Limits on short-range order in an alloy on the triangular bilayer

The infinite triangular bilayer consists of the integer points (x, y, z) with z = 0 or 1, with metric R² = x² + xy + y² + z². A fraction θ of the sites hold solute atoms (n = 1), and the rest host atoms (n = 0). Each symmetry class of pairs has a mean P = ⟨nᵢnⱼ⟩ and a Warren–Cowley parameter α = (P − θ²)/(θ − θ²).

class | R² | example | pairs per site
1 | 1 | (0,0,0) to (1,0,0), Δz = 0 | 3
1′ | 1 | (0,0,0) to (0,0,1), Δz = ±1 | 1/2
3 | 3 | (0,0,0) to (1,1,0) | 3

Bound α₃ from both sides, over all arrangements with (θ, α₁, α₁′) = (1/2, 0.5, 0.05), (1/2, 0.15, −0.3), (2/5, −0.35, 0.6), (1/4, 0.25, −0.3) or (1/5, −0.25, −0.1).

An inequality that holds in every state of a small cluster can be averaged over all the cluster's symmetry images. That makes it a linear constraint on the moments (θ, P₁, P₁′, P₃) in any configuration, periodic or not. Below, a, b, c, … are the values on a cluster's sites, in order, and brackets give the classes of their pairs. Coexisting domains of periodic structures attain any weighted mean of their moments.

For (1/2, 0.5, 0.05), P = (1 + α)/4.
On the equilateral triangle a (0,0,0), b (1,0,0), c (0,1,0) [all pairs in class 1], the integer N = a+b+c has ⟨N⟩ = 3θ and ⟨N²⟩ = 3θ + 6P₁, so (N−1)(N−2) ≥ 0 gives L₁ = 1 − 3θ + 3P₁ ≥ 0.
P₁ = (3θ + L₁ − 1)/3 ≥ 1/6, so α₁ ≥ −1/3. Let I be solute atoms only where x − y − z ≡ 0 mod 3 (6-site cell), with moments (1/3, 0, 0, 1/3). Let II be host atoms only where x − y + z ≡ 0 mod 3 (6-site cell), with moments (2/3, 1/3, 1/3, 2/3). The mixture (1/2) I + (1/2) II attains it.
On (0,0,0), (1,0,0) [in class 1], L₂ = ⟨b(1−a)⟩ = θ − P₁ ≥ 0.
P₁ = θ − L₂ ≤ 1/2, so α₁ ≤ 1. Let III be the pure host, with moments (0, 0, 0, 0). Let IV be the pure solute, with moments (1, 1, 1, 1). The mixture (1/2) III + (1/2) IV attains it.

Now fix α₁ = 0.5, so that P₁ = 3/8.
Trivially P₁′ ≥ 0, so α₁′ ≥ −1. Let V be solute atoms only where y + z ≡ 0 mod 2 (4-site cell), with moments (1/2, 1/6, 0, 1/6). Let VI be solute atoms only where z ≡ 1 mod 2 (2-site cell), with moments (1/2, 1/2, 0, 1/2). The mixture (3/8) V + (5/8) VI attains it.
On (0,0,0), (0,0,1) [in class 1′], L₃ = ⟨b(1−a)⟩ = θ − P₁′ ≥ 0.
P₁′ = θ − L₃ ≤ 1/2, so α₁′ ≤ 1. Let VII be solute atoms only where x − y ≡ 0 mod 3 (6-site cell), with moments (1/3, 0, 1/3, 1/3). The mixture (1/4) III + (3/8) VII + (3/8) IV attains it.

Now fix α₁′ = 0.05, so that P₁ = 3/8 and P₁′ = 21/80.
On the triangle a (0,0,0), b (1,0,0), c (1,1,0) [ab, bc in class 1; ac in 3], (a−b+c)(a−b+c−1) ≥ 0 gives L₄ = θ − 2P₁ + P₃ ≥ 0.
P₃ = 2P₁ + L₄ − θ ≥ 1/4, so α₃ ≥ 0. Let VIII be solute atoms only where y + 2z ≡ 0, 1 mod 4 (8-site cell), with moments (1/2, 1/3, 0, 1/6). Let IX be solute atoms only where y ≡ 0, 1 mod 4 (8-site cell), with moments (1/2, 1/3, 1/2, 1/6). The mixture (1/8) III + (19/40) VIII + (11/40) IX + (1/8) IV attains it.
On (0,0,0), (1,1,0) [in class 3], L₅ = ⟨b(1−a)⟩ = θ − P₃ ≥ 0.
P₃ = θ − L₅ ≤ 1/2, so α₃ ≤ 1. The mixture (21/80) III + (9/40) VI + (3/8) II + (11/80) IV attains it. These bounds on α₃ span 50% of a lone pair's range, −1 to 1.

For (1/2, 0.15, −0.3), P = (1 + α)/4, so P₁ = 23/80 and P₁′ = 7/40.
On (2,0,0), (0,1,0), (1,2,0) [all pairs in class 3], (a+b+c−1)(a+b+c−2) ≥ 0 gives L₆ = 1 − 3θ + 3P₃ ≥ 0.
P₃ = (3θ + L₆ − 1)/3 ≥ 1/6, so α₃ ≥ −1/3. Let X be solute atoms only where y ≡ 0 mod 2 (4-site cell), with moments (1/2, 1/6, 1/2, 1/6). The mixture (11/40) X + (13/20) VIII + (3/40) IX attains it.
P₃ = θ − L₅ ≤ 1/2, so α₃ ≤ 1. The mixture (11/80) III + (9/80) I + (9/40) VI + (21/40) II attains it. These bounds on α₃ span 67% of a lone pair's range, −1 to 1.

For (2/5, −0.35, 0.6), P = (4 + 6α)/25, so P₁ = 19/250 and P₁′ = 38/125.
On the rhombus a (0,0,0), b (1,0,0), c (0,1,0), d (1,1,0) [ab, ac, bc, bd, cd in 1; ad in 3], N = a+b+c+d has ⟨N⟩ = 4θ and ⟨N²⟩ = 4θ + 10P₁ + 2P₃, so (N−1)(N−2) ≥ 0 gives L₇ = 1 − 4θ + 5P₁ + P₃ ≥ 0.
P₃ = 4θ + L₇ − 1 − 5P₁ ≥ 11/50, so α₃ ≥ 1/4. Let XI be solute atoms only at (0,0,0), (1,0,1), with periods (2,0,0), (0,2,0) (8-site cell), with moments (1/4, 0, 0, 0). The mixture (14/125) XI + (54/125) VII + (17/125) V + (8/25) X attains it.
P₃ = θ − L₅ ≤ 2/5, so α₃ ≤ 1. The mixture (7/250) III + (3/50) I + (171/250) VII + (57/250) II attains it. These bounds on α₃ span 45% of a lone pair's range, −2/3 to 1. They rule out α₃ = 0.

For (1/4, 0.25, −0.3), P = (1 + 3α)/16, so P₁ = 7/64 and P₁′ = 1/160.
On the centred triangle a (1,−1,0), b (−1,0,0), c (0,0,0), d (0,1,0) [ac, bc, cd in 1; ab, ad, bd in 3], N = a+b−c+d has ⟨N⟩ = 2θ and ⟨N²⟩ = 4θ − 6P₁ + 6P₃, so N(N−1) ≥ 0 gives L₈ = θ − 3P₁ + 3P₃ ≥ 0.
P₃ = (3P₁ + L₈ − θ)/3 ≥ 5/192, so α₃ ≥ −7/36. Let XII be solute atoms only where y − z ≡ 0 mod 3 (6-site cell), with moments (1/3, 1/9, 0, 0). The mixture (21/64) III + (33/64) XII + (23/160) VIII + (1/80) IX attains it.
P₃ = θ − L₅ ≤ 1/4, so α₃ ≤ 1. The mixture (119/320) III + (129/320) I + (33/160) VI + (3/160) II attains it. These bounds on α₃ span 90% of a lone pair's range, −1/3 to 1.

For (1/5, −0.25, −0.1), P = (1 + 4α)/25, so P₁ = 0 and P₁′ = 3/125.
Trivially P₃ ≥ 0, so α₃ ≥ −1/4. Let XIII be solute atoms only at (0,0,0), (0,0,1), with periods (2,0,0), (0,2,0) (8-site cell), with moments (1/4, 0, 1/4, 0). The mixture (1/5) III + (88/125) XI + (12/125) XIII attains it.
P₃ = θ − L₅ ≤ 1/5, so α₃ ≤ 1. The mixture (2/5) III + (66/125) I + (9/125) VII attains it. These bounds on α₃ span 100% of a lone pair's range, −1/4 to 1.

The searches whose results were kept took 0.01 s, with candidate clusters and inequalities already listed.